Covering a molecule with small reduced density matrices: 10 electrons in 8 orbitals of the molecule N=C(N)SN with its C–N3 bond stretched to 1.85 Å

The molecule CH₅N₃S (SMILES N=C(N)SN, with its heavy atoms numbered from the left), with its C–N3 bond stretched from 1.35 to 1.85 Å. Bond lengths in Å: N1–C 1.25; C–S 1.82; N3–H8 1.01. We keep 10 electrons in 8 delocalized RHF/6-31G* orbitals, named by their main parts, and freeze the other 38. Filled in the mean field: 1 = σ(C–S) + sp(S), 2 = σ(N3–H8), 3 = σ(C–S) − sp(S), 4 = sp(N3) + π(N1–C), 5 = sp(N3) − π(N1–C). Empty: 6 = π*(N1–C), 7 = σ*(C–S), 8 = σ*(N3–H8).

H = Σ h_pq E_pq + ½ Σ (pq|rs)(E_pq E_rs − δ_qr E_ps), where E_pq = a_p†a_q + b_p†b_q, and a and b annihilate up and down electrons. Our bounds are for this finite model, defined by these rounded integrals, with h_pq = h_qp, (pq|rs) = (qp|rs) = (rs|pq) and all others zero. Repulsion integrals under 15 were replaced by their mean field. All energies are in millihartree.
h11 = −3618, h22 = −3767, h33 = −3049, h44 = −3006, h55 = −3197, h66 = −2734, h77 = −2802, h88 = −2589, h12 = 17, h13 = −284, h17 = 12, h25 = −28, h28 = −398, h37 = −295, h45 = −196, h46 = 302, h56 = −166, h58 = 37, h78 = −13
(11|11) = 551, (11|22) = 180, (11|33) = 459, (11|44) = 276, (11|55) = 216, (11|66) = 328, (11|77) = 481, (11|88) = 175, (22|22) = 771, (22|33) = 161, (22|44) = 261, (22|55) = 498, (22|66) = 222, (22|77) = 196, (22|88) = 676, (33|33) = 475, (33|44) = 245, (33|55) = 192, (33|66) = 290, (33|77) = 423, (33|88) = 157, (44|44) = 433, (44|55) = 319, (44|66) = 456, (44|77) = 319, (44|88) = 246, (55|55) = 519, (55|66) = 286, (55|77) = 232, (55|88) = 451, (66|66) = 522, (66|77) = 382, (66|88) = 212, (77|77) = 486, (77|88) = 190, (88|88) = 663
(13|13) = 116, (17|17) = 82, (25|25) = 53, (28|28) = 158, (36|36) = 17, (37|37) = 86, (45|45) = 106, (46|46) = 121, (56|56) = 37, (58|58) = 26, (67|67) = 22
(11|13) = 47, (11|17) = −48, (11|28) = 20, (11|37) = 29, (11|45) = −22, (11|46) = −70, (11|56) = 16, (11|78) = 21, (22|12) = −17, (22|13) = 25, (22|28) = 72, (22|37) = 30, (22|45) = 133, (22|56) = 56, (22|78) = −33, (33|13) = −22, (33|28) = 16, (33|37) = −15, (33|45) = −21, (33|46) = −58, (33|78) = 18, (44|13) = 70, (44|17) = 38, (44|28) = 31, (44|37) = 70, (44|45) = −69, (44|56) = −24, (55|13) = 35, (55|17) = 17, (55|25) = 28, (55|28) = 105, (55|37) = 39, (55|45) = 110, (55|56) = 44, (55|58) = −16, (66|13) = 90, (66|17) = 54, (66|28) = 21, (66|37) = 93, (66|45) = −95, (66|46) = −15, (66|56) = −25, (66|78) = 17, (77|13) = 73, (77|28) = 20, (77|37) = 58, (77|45) = −37, (77|46) = −78, (77|56) = 16, (77|78) = 23, (88|13) = 24, (88|24) = −15, (88|25) = −23, (88|27) = 15, (88|28) = 16, (88|37) = 28, (88|45) = 115, (88|56) = 49, (88|78) = −34
(13|17) = 27, (13|37) = 75, (13|45) = −16, (13|46) = −30, (17|37) = 42, (17|46) = −22, (24|25) = 23, (25|28) = 21, (25|58) = 18, (28|45) = 41, (28|56) = 19, (28|58) = −25, (36|67) = 16, (37|46) = −33, (45|46) = −25, (45|56) = 46, (46|56) = −52

We want to raise a lower bound on the energy E of the lowest singlet by treating small clusters of orbitals exactly. Which clusters should they be, and how much does it matter that they agree where they overlap? The variational 2-RDM (two-electron reduced density matrix) lower bound, or bootstrap, is a semidefinite program. Its unknowns are the one- and two-body moments (expectation values), and it minimizes ⟨H⟩ under conditions that the true state meets. The moments that it finds, the minimizer, need not be those of any state. They can be taken real, and averaged over spin rotations. We start with the sum rules ⟨N⟩ = 10, ⟨E_pq N⟩ = 10⟨E_pq⟩ and ⟨S²⟩ = 0, and with ⟨O†O⟩ ≥ 0 for every O that removes two electrons (the P condition), adds two (Q) or moves one (G). At each step we try several further conditions, and keep the cheapest that gains at least nine tenths as much as the best.

For orbital 1, say, α1 = a1†a1, β1 = b1†b1, α1′ = 1 − α1, n1 = E11, m1 = 2 − n1, S1 is its spin, and z1, s1 and d1 project on zero, single and double occupation. A configuration lists the number of electrons in each orbital. The upper bound comes from a trial state, here the lowest singlet eigenvector, at −19903.915. Its main configurations, with their weights rounded down, are 22222000 95.0%, 22202200 1.9%, 22211200 0.99%, 20222002 0.57%, 22022020 0.44%, 12122020 0.19%. Numbers are computed in floating point unless they are called proved. Proved bounds are rounded outwards. Unproved energies and gains can be off by 1 in their last digit, as we round them so that they add up. Working uses the printed numbers, an expectation value given without working uses the unrounded moments, and a 0 may be a small number rounded.

Step 1. P, Q and G give −19905.864, which leaves a gap of 1.949. We show a few of the moments, rounded, in units of 10⁻⁵. We mostly pick ones that differ a lot from the trial state's, or that a test below depends on.
moment | meaning | trial state | minimizer
d8 | σ*(N3–H8) doubly occupied | 679 | 755
m2n8 | holes in σ(N3–H8) times electrons in σ*(N3–H8) | 2557 | 2704
m5n8 | holes in orbital 5 times electrons in σ*(N3–H8) | 274 | 699
n6n7 | electrons in π*(N1–C) times electrons in σ*(C–S) | 392 | 1975
n7n8 | electrons in σ*(C–S) times electrons in σ*(N3–H8) | 29 | 1299
S2·S8 | spin correlation of σ(N3–H8) and σ*(N3–H8) | −37 | −43
E73E64 | electrons from orbital 3 to σ*(C–S) and from orbital 4 to π*(N1–C) | 8405 | 9609
Against the trial state, the minimizer changes the terms of H that move no electrons by +3.66. Among the others, it saves most on moving two electrons from orbitals 3 and 4 to π*(N1–C) and σ*(C–S) (−0.79), then a pair from orbital 5 to σ*(N3–H8) (−0.59), then an electron from orbital 4 to orbital 5 (−0.57).
With K = n6 + n7 + n8 electrons excited, ⟨K(K − 1)⟩/⟨K⟩ would be 1 for double excitations alone. It is 1.05 in the trial state and 1.80 in the minimizer, whose excitations come in larger bunches.

Erdahl's T1 condition is ⟨O†O + OO†⟩ ≥ 0 for any sum O of products of three annihilators. The three-body terms cancel. T2 is like T1, but for products of a creator followed by two annihilators. The negative eigenvalues of the whole T1 matrix, over spin orbitals, add up to −10248 in those units, with most weight on products of the orbitals 248 (10%), 367 (7%), 167 (6%) and 467 (6%). Those of T2 add up to −47034, led by 6†47 (4%), 6†28 (3%), 6†48 (3%) and 8†68 (2%).

To find the numbered tests, we scan thousands of simple inequalities at the minimizer, and pick a few that it breaks, favouring short ones with a large estimated gain.

(1) An odd number of electrons in σ(N3–H8), orbital 5 and σ*(N3–H8) leaves a net spin. With Y = m2 + m5 − n8 − 1 and T = S2 + S5 + S8, Y + 2Tz is odd, so its square is at least 1, and averaging over rotations gives 3Y² + 4T² ≥ 3.
⟨Y²⟩ = ⟨1 − m2 − m5 + 3 n8 + 2 z2 + 2 z5 + 2 d8 + 2 m2m5 − 2 m2n8 − 2 m5n8⟩ = 100000 − 1382 − 1730 + 3(1551) + 2(621) + 2(341) + 2(755) + 2(309) − 2(2704) − 2(699) = 98787
⟨T²⟩ = ⟨¾ s2 + ¾ s5 + ¾ s8 + 2 S2·S5 + 2 S2·S8 + 2 S5·S8⟩ = ¾(139) + ¾(1048) + ¾(42) + 2(−35) + 2(−43) + 2(0) ≈ 766
⟨3Y² + 4T² − 3⟩ = 3(98787) + 4(766) − 300000 = −575, which is impossible. The trial state gives 15.1.

(2) The spin of σ(N3–H8) can couple to σ*(N3–H8) only while that holds one electron, and S2·S8 is −¾ in a singlet and ¼ in a triplet. So S2·S8 ≥ −¾ s8.
⟨¾ s8 + S2·S8⟩ = ¾(42) + (−43) = −11.5, which is impossible. The trial state gives 1.

We can ask that a few orbitals have a positive reduced density matrix, with only the electron numbers and spins that the other orbitals can complete. Its higher moments are new unknowns, shared with any other condition on those orbitals.
A condition's cost is its number of Lagrange multipliers: one for an equation or inequality, and r(r + 1)/2 for each spin block with r rows, which makes 6304 for P, Q and G. Its least eigenvalue is that of its matrix at the current minimizer, in the moments' units, with a row for each distinct product of operators. Its gain is the rise in the bound when we add it and solve again. A density matrix has a row for each allowed state. Higher moments are chosen to make the least eigenvalue as large as possible, even where kept conditions share them.
We rank the small sets of orbitals by an estimate of their gain, and try the leading ones and a few others. Once we have kept two sets of four orbitals, we rank only sets of three, and try a set of four only if a test points to it or it was a runner-up in the last step.
condition | cost | least eigenvalue | gain
density matrix of {2,8} | 15 | −2.0 | 0.022
density matrix of {1,2,6} | 105 | −0.73 | 0.000
density matrix of {2,5,8} | 105 | −3.8 | 0.170
density matrix of {4,7,8} | 105 | −22 | 0.136
density matrix of {6,7,8} | 105 | −27 | 0.178
density matrix of {2,6,7,8} | 902 | −9.7 | 0.401
density matrix of {3,4,5,6} | 902 | −6.6 | 0.542
We keep the density matrix of {3,4,5,6}, and the gap falls to 1.407.

T2′ extends T2 by letting each of its two squares add its own single annihilators, on any of the same orbitals, to O. Braces limit O to some orbitals. Doublet or quartet limits O to that spin. An independent density matrix keeps its higher moments to itself, which matters only if it has two or more orbitals in common with another. Three-positivity is ⟨O†O⟩ ≥ 0 for every O with terms of degree one and three, with the three-body moments as new unknowns.
How much of that density matrix was needed? Each of these follows from it, and is tried in its place.
condition | cost | least eigenvalue | gain | part of its gain
T1 on {3,4,5,6} | 220 | −76 | 0.170 | 31%
quartet T2 on {3,4,5,6} | 300 | −81 | 0.132 | 24%
density matrices of {3,4,5}, {3,4,6}, {3,5,6} and {4,5,6} | 420 | −7.0 | 0.211 | 39%
independent density matrices of {3,4,5}, {3,4,6}, {3,5,6} and {4,5,6} | 420 | – | 0.191 | 35%
T2′ on {3,4,5,6} | 2928 | −259 | 0.349 | 64%
T1 on {3,4,5,6} plus T2′ on {3,4,5,6} | 3148 | – | 0.349 | 64%
three-positivity on {3,4,5,6} | 5732 | −229 | 0.465 | 86%

Step 2. The unit is now 10⁻⁴.
moment | meaning | trial state | minimizer
d8 | σ*(N3–H8) doubly occupied | 68 | 72
n6n8 | electrons in π*(N1–C) times electrons in σ*(N3–H8) | 14 | 141
n7n8 | electrons in σ*(C–S) times electrons in σ*(N3–H8) | 3 | 113
E87n6 | an electron from σ*(C–S) to σ*(N3–H8), times electrons in π*(N1–C) | 0 | −110
E73E64 | electrons from orbital 3 to σ*(C–S) and from orbital 4 to π*(N1–C) | 840 | 953
⟨K(K − 1)⟩/⟨K⟩ is 1.66, against 1.05 in the trial state.

(3) This tests the amplitude for moving an electron from σ*(C–S) to σ*(N3–H8) with the T2 operators u = E62a8, v = E62a7 and w = n7a8, writing (u,v) for ⟨u†v + vu†⟩.
(u,u) = ⟨n8 + ½ m2n6 − ½ m2n8 − ½ n6n8 − 2 S2·S6⟩ = 149 + ½(119) − ½(267) − ½(141) − 2(2) = 0.5
(v,v) = ⟨n7 + ½ m2n6 − ½ m2n7 − ½ n6n7 − 2 S2·S6⟩ = 211 + ½(119) − ½(101) − ½(129) − 2(2) = 151.5
(w,w) = ⟨n7 + 2 d7⟩ = 211 + 2(89) = 389
(u,v) = ⟨E87 − ½ E87m2 − ½ E87n6⟩ = 0 − ½(−9) − ½(−110) = 59.5
(u,w) = ⟨E62n7⟩ = 35
(v,w) = ⟨−½ E62E87⟩ = −½(−2) = 1
For O = 9u − 3v − w, (O,O) = 81(0.5) + 9(151.5) + 389 − 54(59.5) − 18(35) + 6(1) = −2044, which is impossible. The trial state gives 2980.

(4) W = 3 S2·S8 − S5·S8 vanishes unless σ*(N3–H8) has an unpaired electron. If only orbital 2 has one too, W ≥ −9/4, and if only 5 has, W ≥ −¼. If both have, W is ½ in the quartet and −½ ± ½√13 in the doublets. So, rounding down, W ≥ −(19/8) s8.
⟨(19/8) s8 + 3 S2·S8 − S5·S8⟩ = (19/8)(4) + 3(−4) − 0 = −2.5, which is impossible. The trial state gives 1.1.

condition | cost | least eigenvalue | gain
density matrix of {1,2,8} | 105 | −0.19 | 0.025
density matrix of {2,5,8} | 105 | −0.31 | 0.129
density matrix of {4,7,8} | 105 | −1.8 | 0.083
density matrix of {6,7,8} | 105 | −2.4 | 0.119
density matrix of {1,6,7,8} | 902 | −0.69 | 0.164
density matrix of {2,6,7,8} | 902 | −0.98 | 0.301
We keep the density matrix of {2,6,7,8}, and the gap falls to 1.106.

Step 3.
moment | meaning | trial state | minimizer
m1n6 | holes in orbital 1 times electrons in π*(N1–C) | 11 | 65
m3n6 | holes in orbital 3 times electrons in π*(N1–C) | 32 | 60
n6n7 | electrons in π*(N1–C) times electrons in σ*(C–S) | 39 | 107
E71² | a pair from orbital 1 to σ*(C–S) | −843 | −887
E73E64 | electrons from orbital 3 to σ*(C–S) and from orbital 4 to π*(N1–C) | 840 | 951
⟨K(K − 1)⟩/⟨K⟩ is 1.31, against 1.05 in the trial state.

The negative eigenvalues of T1 add up to −286, led by 467 (7%), 346 (7%), 258 (6%) and 167 (6%). Those of T2 add up to −1625, led by 4†16 (3%), 6†46 (2%), 8†46 (2%) and 6†28 (2%).

(5) An odd number of electrons in orbitals 1, 3, 6 and 7 leaves a net spin. With Y = m1 + m3 − n6 − n7 + 1 and T = S1 + S3 − S6 + S7, Y + 2Tz is odd, so 3Y² + 4T² ≥ 3.
⟨Y²⟩ = ⟨1 + 3 m1 + 3 m3 − n6 − n7 + 2 z1 + 2 z3 + 2 d6 + 2 d7 + 2 m1m3 − 2 m1n6 − 2 m1n7 − 2 m3n6 − 2 m3n7 + 2 n6n7⟩ = 10000 + 3(68) + 3(142) − 690 − 207 + 2(20) + 2(50) + 2(328) + 2(88) + 2(25) − 2(65) − 2(127) − 2(60) − 2(259) + 2(107) = 9947
⟨T²⟩ = ⟨¾ s1 + ¾ s3 + ¾ s6 + ¾ s7 + 2 S1·S3 − 2 S1·S6 + 2 S1·S7 − 2 S3·S6 + 2 S3·S7 − 2 S6·S7⟩ = ¾(27) + ¾(43) + ¾(34) + ¾(32) + 2(−15) − 2(−1) + 2(−6) − 2(−1) + 2(−18) − 2(3) = 22
⟨3Y² + 4T² − 3⟩ = 3(9947) + 4(22) − 30000 = −71, which is impossible. The trial state gives 0.3.

condition | cost | least eigenvalue | gain if independent | gain
density matrix of {1,3,6} | 105 | −0.35 | 0.042 | 0.047
density matrix of {1,3,7} | 105 | −0.12 | – | 0.059
density matrix of {2,5,8} | 105 | −0.25 | 0.095 | 0.099
density matrix of {3,6,8} | 105 | −0.11 | 0.000 | 0.004
density matrix of {1,3,6,7} | 902 | −0.24 | 0.175 | 0.207
We keep the density matrix of {1,3,6,7}, and the gap falls to 0.899.

Step 4.
moment | meaning | trial state | minimizer
m2n8 | holes in σ(N3–H8) times electrons in σ*(N3–H8) | 256 | 262
m5n8 | holes in orbital 5 times electrons in σ*(N3–H8) | 27 | 47
n6n8 | electrons in π*(N1–C) times electrons in σ*(N3–H8) | 14 | 51
n7n8 | electrons in σ*(C–S) times electrons in σ*(N3–H8) | 3 | 27
E73E64 | electrons from orbital 3 to σ*(C–S) and from orbital 4 to π*(N1–C) | 840 | 920
Against the trial state, the minimizer changes the terms of H that move no electrons by +2.00. Among the others, it saves most on moving two electrons from orbitals 3 and 4 to π*(N1–C) and σ*(C–S) (−0.52), then an electron from orbital 4 to orbital 5 (−0.38), then a pair from orbital 5 to σ*(N3–H8) (−0.31).

(6) This tests the amplitude for moving an electron from orbital 4 to orbital 5 with the T1 operators u = a2a5a8 and v = a2a4a8.
(u,u) = ⟨α2α5α8 + α2′α5′α8′⟩ = ⟨½ n8 + ¼ m2m5 − ¼ m2n8 − ¼ m5n8 + ⅓ S2·S5 + ⅓ S2·S8 + ⅓ S5·S8⟩ = ½(147) + ¼(23) − ¼(262) − ¼(47) + ⅓(−3) + ⅓(−4) + ⅓(−1) ≈ −0.7, which is already impossible
(v,v) = ⟨α2α4α8 + α2′α4′α8′⟩ = ⟨½ n8 + ¼ m2m4 − ¼ m2n8 − ¼ m4n8 + ⅓ S2·S4 + ⅓ S2·S8 + ⅓ S4·S8⟩ = ½(147) + ¼(13) − ¼(262) − ¼(22) + ⅓(−2) + ⅓(−4) + ⅓(1) ≈ 4.1
(u,v) = ⟨−a5†a4α2′ + a5†a4α8⟩ = ⟨−⅙ E54m2 + ⅙ E54n8 − ⅙ E52E24 − ⅙ E84E58⟩ = −⅙(4) + ⅙(1) − ⅙(1) − ⅙(1) ≈ −0.8
For O = 5u + v, (O,O) = 25(−0.7) + 4.1 + 10(−0.8) = −21.4, which is impossible. The trial state gives 2.9.

condition | cost | least eigenvalue | gain if independent | gain
density matrix of {2,4,5} | 105 | −0.37 | 0.025 | 0.027
density matrix of {2,4,8} | 105 | −0.05 | 0.018 | 0.023
density matrix of {2,5,8} | 105 | −0.26 | 0.093 | 0.097
density matrix of {2,4,5,8} | 902 | −0.19 | 0.305 | 0.325
We keep the density matrix of {2,4,5,8}, and the gap falls to 0.574.

In one more step we solve with 5 conditions, but the one that we would keep narrows the gap by only 3%. We stop without it.

These four additions cost 3608. Leaving out each addition in turn would lose 0.133, 0.134, 0.267 and 0.325. For comparison, P, Q and G would leave 0.664 with all of T1 at a cost of 15792, or 0.045 with all of T2′ at a cost of 164856.

For the conditions that we kept, the Lagrange multipliers write H as a constant plus terms with nonnegative expectation values (a sum-of-squares certificate, too long to print). Rounding them and the trial state, checking in exact arithmetic and rounding the result outwards proves −19904.490 ≤ E ≤ −19903.914.
Evaluating the certificate in the trial state shows where the remaining gap is, rounded so as to add up: 0.005 in P, 0.036 in Q, 0.462 in G, 0.019 in the density matrix of {3,4,5,6}, 0.018 in the density matrix of {2,6,7,8}, 0.012 in the density matrix of {1,3,6,7} and 0.022 in the density matrix of {2,4,5,8}.